The mass polarization in the lowest ¹D level of Ar¹⁴⁺, from bounds on energies

Ar¹⁴⁺ has four electrons around a clamped point nucleus of charge Z = 18. In the continuum, H = Σᵢ(pᵢ²/2 − 18/rᵢ) + Σᵢ<ⱼ 1/rᵢⱼ hartree. The sector ¹D has spin 0, L = 2 and even parity, with multiplets at E₁ ≤ E₂ ≤ …. Enclose the mean of A = Σᵢ<ⱼ pᵢ·pⱼ in the exact state at E₁.

Bounds, including those on the percentage change in the shift, are rounded outwards (lower ones down, upper ones up). Widths and that change come from the printed bounds.

Let E(s) be the lowest ¹D level of H + sA. Using the exact state as a trial function for it gives E(s) ≤ E₁ + s⟨A⟩. So an upper bound on E₁ and a lower bound on E(s) confine ⟨A⟩, from below if s > 0 and from above if s < 0. With 320 Gaussians exp(−Σ aᵢⱼ rᵢ·rⱼ) times (uₓ + iu_y)(vₓ + iv_y), with u and v linear in the rᵢ, projected on ¹D, E₁ ≤ −374.86502. That state has ⟨A⟩ = −35.38, which isn't a bound. A separate calculation gives E₁ ≥ −374.867 and E₂ ≥ −359.107.

With T the kinetic energy, (Σpᵢ)² ≥ 0 gives A ≥ −T, and Σ(pᵢ − pⱼ)² ≥ 0 gives A ≤ 3T. The virial theorem has ⟨T⟩ = −E₁, so for free −374.867 ≤ ⟨A⟩ ≤ 1124.601.

Temple's inequality for H + sA needs a lower bound ρ on its second level. The kinetic energy T + sA is at least (1 − s)T for s > 0, and (1 − 3|s|)T for s < 0. By dilation, −359.107 divided by the same factor will do. It sinks to −374.86502 at s = 0.042 and s = −0.014, which limits the steps. We reoptimize the Gaussians for each s, and use the form of the inequality that weights the residual by inverse kinetic energy, in ball arithmetic. The sixth column is the width of E(s)'s enclosure divided by the size of s.
s | ρ | E(s) ≤ | E(s) ≥ | ⟨A⟩ | width per step | seconds
−0.005 | −364.576 | −374.69228 | −374.69630 | ≤ −33.74 | 0.80 | 300
−0.002 | −361.275 | −374.79493 | −374.79787 | ≤ −33.57 | 1.5 | 310
−0.0005 | −359.647 | −374.84738 | −374.85002 | ≤ −30.00 | 5.3 | 290
0.0005 | −359.287 | −374.88275 | −374.88527 | ≥ −40.50 | 5.0 | 310
0.002 | −359.827 | −374.93644 | −374.93904 | ≥ −37.01 | 1.3 | 310
0.005 | −360.912 | −375.04604 | −375.04885 | ≥ −36.77 | 0.56 | 300

The best steps are 0.005 and −0.005, so −36.77 ≤ ⟨A⟩ ≤ −33.74, a width of 0.81% of the kinetic energy. At s = 0 the same inequality gives E₁ ≥ −374.86759, a width of only 0.0026. The upper bounds at s = 0 and ±0.005 bend as −170s², so a step costs about 170|s| + 0.0026/|s|. That is least at |s| = 0.0039, where the two sides add up to 2.7, against the actual 3.0.

To first order a nucleus of mass M shifts the level by ⟨(Σpᵢ)²⟩/2M = (−E₁ + ⟨A⟩)/M. With −374.867 ≤ E₁ ≤ −374.86502, the numerator lies in [338.0, 341.2]. In this level, 1s²2p² at large Z, the momenta are proved to be opposed on average, which takes 9.00 to 9.81% from the shift that reduced masses alone would give.